Order of two Bloch levels at N in a body-centred cubic lattice with space group Im3̄m

A particle in the infinite continuum has H = −∇² + V, with

V = −5 C₁
C₁ = cos 2x cos y cos z + cyclic

Lengths are in units of a/2π and energies of (2πħ/a)²/2m, for a cube of side a. Reciprocal vectors G = (h, j, l) have integer entries with h + j + l even, and |G|² = h² + j² + l².

At Bloch vector k = (1/2, 1/2, 0), sector A is even under (x, y, z) → (−y, −x, −z), (−x, −y, z) and (y, x, z). Sector B is even under (y, x, z), and odd under (−y, −x, z) and (−x, −y, −z). Bound their lowest levels, E_A and E_B, and Δ = E_B − E_A. “+ cyclic” adds the two images, under x → y → z → x, of all the terms before it in its sum.

Bounds are rounded outwards (lower ones down, upper ones up), and each term in a sum's upper bound is rounded up. Percentages, and bounds on Δ for this V, come from the printed numbers.

Term by term, V ≥ v = −(5×3) = −15.

Sector A has symmetrized waves of kinetic energy 0.5, 1.5, 2.5, …, of which eight are needed.

function | kinetic energy t | mean square
f₁ = cos(x/2 + y/2) | 0.5 | 1/2
f₂ = cos(3x/2 + y/2) cos z + cos(x/2 + 3y/2) cos z | 3.5 | 1/2
f₃ = cos(x/2 + y/2) cos 2z | 4.5 | 1/4
f₄ = cos(3x/2 − 3y/2) cos z | 5.5 | 1/4
f₅ = cos(3x/2 − y/2) cos 2z + cos(x/2 − 3y/2) cos 2z | 6.5 | 1/2
f₆ = cos(5x/2 − y/2) cos z + cos(x/2 − 5y/2) cos z | 7.5 | 1/2
f₇ = cos(3x/2 + 3y/2) cos 2z | 8.5 | 1/4
f₈ = cos(5x/2 + 3y/2) cos z + cos(3x/2 + 5y/2) cos z | 9.5 | 1/2

C₁f₁ = (1/4) f₂ + (1/4) f₃ + (1/2) f₄ + (1/4) f₅ + (1/4) f₆ + (1/4) f₇ + (1/4) f₈
Vf₁ = −1.25 f₂ − 1.25 f₃ − 2.5 f₄ − 1.25 f₅ − 1.25 f₆ − 1.25 f₇ − 1.25 f₈

So f₁ has energy θ = 0.5, and squared couplings (after normalization) w₂ = 1.25² = 1.5625, w₃ = 1.25²/2 = 0.78125, w₄ = 2.5²/2 = 3.125, w₅ = 1.25² = 1.5625, w₆ = 1.25² = 1.5625, w₇ = 1.25²/2 = 0.78125 and w₈ = 1.25² = 1.5625. Orthogonal to f₁, H ≥ t + v ≥ 1.5 − 15 = −13.5. By the Schur complement, any E below −13.5 with Σ w/(t + v − E) ≤ θ − E is a lower bound. At E = −13.51 the sum is 1.5625/2.01 + 0.78125/3.01 + 3.125/4.01 + 1.5625/5.01 + 1.5625/6.01 + 0.78125/7.01 + 1.5625/8.01 ≤ 0.778 + 0.260 + 0.780 + 0.312 + 0.260 + 0.112 + 0.196 = 2.698, and θ − E = 14.01, so E_A ≥ −13.51. Temple's inequality gives nothing from f₁, since −13.5, the bound on the sector's second level, doesn't exceed θ. V averages 0 in f₄, so f₁ + u f₄ has energy (0.5 − 2.5 u + 2.75 u²)/(1 + 0.5 u²), and u = 0.45 gives E_A ≤ −0.06.

Sector B starts at t = 0.5, 2.5, 3.5, …, of which seven are needed.

function | t | mean square
g₁ = sin(x/2 + y/2) | 0.5 | 1/2
g₂ = sin(3x/2 + y/2) cos z + sin(x/2 + 3y/2) cos z | 3.5 | 1/2
g₃ = sin(x/2 + y/2) cos 2z | 4.5 | 1/4
g₄ = sin(3x/2 − y/2) cos 2z − sin(x/2 − 3y/2) cos 2z | 6.5 | 1/2
g₅ = sin(5x/2 − y/2) cos z − sin(x/2 − 5y/2) cos z | 7.5 | 1/2
g₆ = sin(3x/2 + 3y/2) cos 2z | 8.5 | 1/4
g₇ = sin(5x/2 + 3y/2) cos z + sin(3x/2 + 5y/2) cos z | 9.5 | 1/2

C₁g₁ = −(1/4) g₂ − (1/4) g₃ + (1/4) g₄ + (1/4) g₅ + (1/4) g₆ + (1/4) g₇
Vg₁ = 1.25 g₂ + 1.25 g₃ − 1.25 g₄ − 1.25 g₅ − 1.25 g₆ − 1.25 g₇

Here θ = 0.5, and w₂ = 1.25² = 1.5625, w₃ = 1.25²/2 = 0.78125, w₄ = 1.25² = 1.5625, w₅ = 1.25² = 1.5625, w₆ = 1.25²/2 = 0.78125 and w₇ = 1.25² = 1.5625. E must stay below 2.5 − 15 = −12.5. At E = −12.51 the sum is 1.5625/1.01 + 0.78125/2.01 + 1.5625/4.01 + 1.5625/5.01 + 0.78125/6.01 + 1.5625/7.01 ≤ 1.548 + 0.389 + 0.390 + 0.312 + 0.130 + 0.223 = 2.992, and θ − E = 13.01, so E_B ≥ −12.51. Temple fails, as −12.5 ≤ θ. V averages −0.625 in g₂, so g₁ + u g₂ has energy (0.5 + 2.5 u + 2.875 u²)/(1 + u²), and u = −0.43 gives E_B ≤ −0.03.

So far −12.45 ≤ Δ ≤ 13.48, which leaves the order open. Now let P project on a sector's n functions of least kinetic energy, listed above or not. Ritz's upper bound ignores the rest. Schur's lower bound keeps the couplings to them, but lowers V to −15 among them. Aronszajn's lowers W = V + 15 ≥ 0 to WP(PWP)⁻¹PW, and also bounds the second level, which Temple's inequality needs.

sector | n | Ritz (upper) | Schur | Aronszajn | Temple | (upper − best lower)/splitting | time
A | 1 | 0.50 | −13.51 | −13.51 | no bound | 351% | 5 ms
A | 3 | 0.20 | −12.15 | −11.56 | no bound | 294% | 4 ms
A | 7 | −1.80 | −9.89 | −8.88 | no bound | 177% | 5 ms
A | 16 | −3.78 | −6.16 | −5.55 | −15.51 | 44% | 6 ms
A | 38 | −4.51 | −4.74 | −4.70 | −5.26 | 4.8% | 10 ms
A | 85 | −4.6363 | −4.6411 | −4.6407 | −4.6738 | 0.11% | 22 ms
A | 189 | −4.639833 | −4.639849 | −4.639848 | −4.640063 | 0.00038% | 79 ms
B | 1 | 0.50 | −12.51 | −12.51 | no bound | 326% | 3 ms
B | 3 | −0.03 | −10.78 | −10.54 | no bound | 263% | 5 ms
B | 7 | −0.32 | −8.00 | −7.64 | no bound | 183% | 5 ms
B | 16 | −0.61 | −2.68 | −2.09 | no bound | 37% | 6 ms
B | 37 | −0.6418 | −0.6518 | −0.6511 | −0.7084 | 0.23% | 8 ms
B | 84 | −0.64603 | −0.64616 | −0.64616 | −0.64828 | 0.0033% | 20 ms
B | 185 | −0.64611959 | −0.64611976 | −0.64611976 | −0.64612568 | 4.3×10⁻⁶% | 71 ms

Hence 3.99371324 ≤ Δ ≤ 3.99372841, and A is lower. Among all the levels at this k (uncertified), E_A is band 1 and E_B is band 2.

First-order perturbation theory gives Δ = 0, missing the splitting. Second order gives 0.5 − 1.5625/3 − 0.78125/4 − 3.125/5 − 1.5625/6 − 1.5625/7 − 0.78125/8 − 1.5625/9 ≈ −1.596 for A, which is provably too high, by about 76% of |Δ|. For B it gives 0.5 − 1.5625/3 − 0.78125/4 − 1.5625/6 − 1.5625/7 − 0.78125/8 − 1.5625/9 ≈ −0.971, which is provably too low, by about 8.1% of |Δ|.

With λV in place of V, the two unrounded second-order sums predict Δ ≈ 0.625 λ².

λ | predicted | certified Δ
−1 | 0.625 | [0.0466, 0.0467]
0.25 | 0.0391 | [0.0863, 0.0864]
0.5 | 0.156 | [0.841, 0.842]
1 | 0.625 | [3.99, 4.00]
2 | 2.50 | [9.20, 9.21]
4 | 10.0 | [13.8, 13.9]